Relaxation rate of a birth–death process with stimulated and spontaneous emission

A count n = 0, 1, 2, … rises by one at rate b(n) = 0.1n(n − 1) + 3(n + 1) (pairwise autocatalysis + stimulated and spontaneous emission) and falls by one at rate d(n) = 0.5n(n − 1) + 12n/(n + 2) (pairwise competition + Michaelis–Menten removal). Bound the generator's gap Δ, with no cut-off on n.

Bounds are rounded outwards (lower ones down, upper ones up), and the constant B in Hardy's inequality is rounded up. Percentages come from the printed bounds.

For any observable f, the differences f(n+1) − f(n) decay under a tridiagonal matrix whose row n is −d(n), a(n) = b(n) + d(n+1), −b(n+1). Constants drop out, so its lowest level is Δ. A positive trial vector with successive ratios v(n) gives Chen's Barta-type bound Δ ≥ inf κ(n), κ = a(n) − d(n)/v(n−1) − b(n+1)v(n).
With v = 1, κ = (4n³ + 5n² − 51n + 30)/[5(n + 2)(n + 3)], and runs 1, −0.2, −0.2, 0.2, 27/35, 10/7, …. Its least value is at n = 1, and gives no bound.

From π(n+1)/π(n) = b(n)/d(n+1), the equilibrium π runs 0.189, 0.142, 0.121, 0.110, 0.099, 0.086, 0.072, 0.057, 0.043, 0.030, 0.020, 0.013, 0.0081, 0.0048, 0.0027, …, with median 3. Hardy's inequality gives Δ ≥ 1/(4B), where B is the largest product of a tail's probability and the resistance Σ1/(πb) between it and the median. From the unrounded π, the largest on each side are 0.1890 × 3.835 for n ≤ 0 and 0.2536 × 1.931 for n ≥ 6. So Δ ≥ 1/(4 × 0.725) ≥ 0.344.

To force κ ≥ x, take p(n) = b(n+1)v(n) from the pivots p(n) = a(n) − x − b(n)d(n)/p(n−1):
n | b | d | a | p at x = 1.17, rounded down | at 1.18, up
0 | 3 | 0 | 7 | 5.83 | 5.82
1 | 6 | 4 | 13 | 7.713 | 7.697
2 | 9.2 | 7 | 19.4 | 9.88 | 9.854
3 | 12.6 | 10.2 | 26.6 | 12.42 | 12.38
4 | 16.2 | 14 | 1217/35 | 15.34 | 15.28
5 | 20 | 130/7 | 44 | 18.61 | 18.52
6 | 24 | 24 | 163/3 | 22.21 | 22.06
7 | 28.2 | 91/3 | 65.8 | 26.11 | 25.85
8 | 32.6 | 37.6 | 4313/55 | 30.3 | 29.82
9 | 37.2 | 504/11 | 92.2 | 34.77 | 33.87
10 | 42 | 55 | 1393/13 | 39.54 | 37.78
11 | 47 | 847/13 | 863/7 | 44.66 | 41.06
12 | 52.2 | 534/7 | 140.6 | 50.26 | 42.44
13 | 57.6 | 88.4 | 159.1 | 56.62 | 37.95
14 | 63.2 | 101.5 | 15197/85 | 64.32 | 8.576
15 | 69 | 1965/17 | 599/3 | 74.49 | −731.5
16 | 75 | 392/3 | 4213/19 | 89 | –
17 | 81.2 | 2788/19 | 245 | – | –
As p(16) ≥ b(17), continue with v = 1. Then κ(17 + j) − 1.17 ≥ (80j³ + 4063j² + 67177j + 360740)/[100(j + 19)(j + 20)] ≥ 0, so Δ ≥ 1.17. The pivot −731.5 shows that a finite block has a level at or below 1.18, so Δ ≤ 1.18.

The same two tests, with x optimized:
pivots kept | tail v | Δ ≥ | Δ ≤ | width over the best upper bound | seconds
3 | 1 | 0.0348 | 3.03 | 256% | 0.1
7 | 1 | 0.740 | 1.52 | 67% | 0.1
10 | 1 | 1.095 | 1.263 | 14% | 0.1
14 | 1 | 1.1677 | 1.183 | 1.3% | 0.1
17 | 1 | 1.17180 | 1.1737 | 0.16% | 0.1
21 | 1 | 1.17221 | 1.17230 | 0.0077% | 0.1
24 | 1 | 1.17222 | 1.17224 | 0.0017% | 0.1

So 1.17222 ≤ Δ ≤ 1.17224, a width of 0.0017% of the upper bound. Hardy reaches 29% of that bound. The test function n has ⟨b⟩/Var n ≈ 15.6/10.0, about 1.33 times that bound (uncertified).